Delsarte–Yudin and Cohn–Woo three-point bounds for 7 axes on ℝP³ with the exponential repulsion exp(−4r)

N = 7 undirected axes in ℝ⁴ act as classical particles. Two at an angle θ have the distance r = sin θ. (As unit quaternions they are orientations of a rigid body, and θ is half the rotation angle.) The energy E sums exp(−4r) over all 21 pairs, and E₀ is its minimum.

Bounds are rounded outwards (lower ones down, upper ones up). The percentages that pairs and triples leave or close come from the printed bounds, and shares of the slack are rounded so that they add up.

Write exp(−4r) as f(t), with t = cos²θ. The zonal polynomials of ℝP³ are P₁ = (4t − 1)/3, P₂ = (16t² − 12t + 1)/5, P₃ = (64t³ − 80t² + 24t − 1)/7, P₄ = (256t⁴ − 448t³ + 240t² − 40t + 1)/9, … By the addition theorem, each structure factor S_k = 1 + (2/7) Σ_pairs P_k(t) is a sum of squares. For h = Σ c_k P_k,
E = 24.5 c₀ − 3.5 h(1) + Σ_pairs (f − h) + 3.5 Σ_(k≥1) c_k S_k,
so E₀ ≥ 24.5 c₀ − 3.5 h(1) if h ≤ f and c₁, c₂, … ≥ 0.

Where should h touch f? The uniform moments are ⟨t^j⟩ = 1/4, 1/8, … If S₁ to S_m vanished, a particle's 6 partners would have Σ t^j = 7⟨t^j⟩ − 1 = 3/4, −1/8, … up to j = m. Rule m, the Gauss or Radau quadrature for these sums, puts w partners at each root t of a polynomial. As f's derivatives are nonnegative, its Hermite interpolant there is an h ≤ f. Each has c_k ≥ 0, and proves E₀ ≥ 3.5 Σ w f. The last column is the rule's own 1 + Σ w P_(m+1)(t), which no real configuration can make negative. All entries are calculated from the unrounded t and w.
m | polynomial | t (w) | f(t) | lower bound | S_(m+1)
1 | 8t − 1 | 1/8 (6) | 0.02371 | 0.49801 | 0.70
At m = 2, the rule has a root outside (0, 1). Rule 1 has S₃ = 1.8, S₄ = 0.29, S₅ = 1.4, S₆ = 0.99, S₇ = 0.72, and nothing negative up to k = 12, so by duality those degrees add nothing.

The tangent at t = 0.1 is, to 6 decimals,
h = 0.022489 + 0.047411(t − 0.1)
= 0.017748 + 0.047411t
= 0.029601 + 0.035558 P₁.
Here f − h = (t − 0.1)² f⁽²⁾(ξ)/2 ≥ 0, h(1) = 0.065159 and E₀ ≥ 0.4971.

Rule 1 needs equiangular axes with Σ_z (x·z)(z·y) = (7/4) x·y. Among the 5 triangles on a pair, positive minus negative products of cosines would number (−1/4)/√t = −0.7071, so 2.146 would be positive, which isn't an integer. About one particle, each of its partners would see others at azimuthal cosines 0.261 (×2.146), −0.547 (×2.854), so (from the unrounded values) their structure factors on S² would start 0, 0, 1.43, 0.29, 1.8, 1.89, −0.43, first negative at k = 7.

For three distinct particles x, y, z let u = x·y, v = x·z, p = y·z − uv and q = (1 − u²)(1 − v²). The zonal polynomials of the azimuths about x become Q₀ = 1, Q₁ = p, Q₂ = (3p² − q)/2, Q₃ = (5p³ − 3pq)/2, Q₄ = (35p⁴ − 30p²q + 3q²)/8, Q₅ = (63p⁵ − 70p³q + 15pq²)/8, … Averaged over triples, for i, j of the parity of k, M_k[i, j] = 5⟨u^i v^j Q_k⟩ + ⟨u^(i+j) (1 − u²)^k⟩ is positive semidefinite, by the same addition theorem, and the Gram determinant requires q ≥ p². A semidefinite program adds this up to total degree D, and interval arithmetic verifies its bound.
D | moments | nearest shells t (w) with w > 0.06, uncertified | lower bound | seconds
8 | 14 | 0.13 (6) | no gain | 0.09
12 | 33 | 0.13 (6) | no gain | 0.2
16 | 63 | 0.0003 (0.3), 0.08 (0.9), 0.12 (2), 0.15 (2.8) | 0.50006 | 0.7
20 | 107 | 0.01 (0.4), 0.09 (1.6), 0.15 (4) | 0.50008 | 2.7

The best of 1000 numerical descents has, numerically, 2 kinds of site (4 + 3). Its pairs lie at t = 0 (×3), 0.095 (×6), 0.173 (×12), where f = 0.01832, 0.02227, 0.02630 (at the unrounded t). Its verified energy gives 0.50008 ≤ E₀ ≤ 0.50422. Random positions average 0.9796, so the correlation energy (the amount that the upper bound saves) is 0.4754. Pairs alone leave 1.3% of the correlation energy. Triples close 0% of that at D = 8, 0% at D = 12, 33.0% at D = 16 and 33.3% at D = 20, leaving 0.87%.

At D = 16 the gain over pairs (uncertified) falls to 47% without M₁ and 65% without M₂. It stays above 95% without any one of q ≥ p², M₀, M₃, M₄ and M₅. These tests don't cover the other constraints. At D = 20, S₁ to S₃ are 0.00015, 0.73, 1.7 in the relaxed optimum and 0.0079, 0.76, 1.6 in the trial. On the trial, the certificate's slack comes from penalized triangles (52%), M₁ (19%), M₂ (17%), M₇ (12%) and smaller terms (under 1%). No pair's slack can exceed the gap, so interval bounds on it show that a ground state has every r in [0.23, 0.4] or [0.47, 1].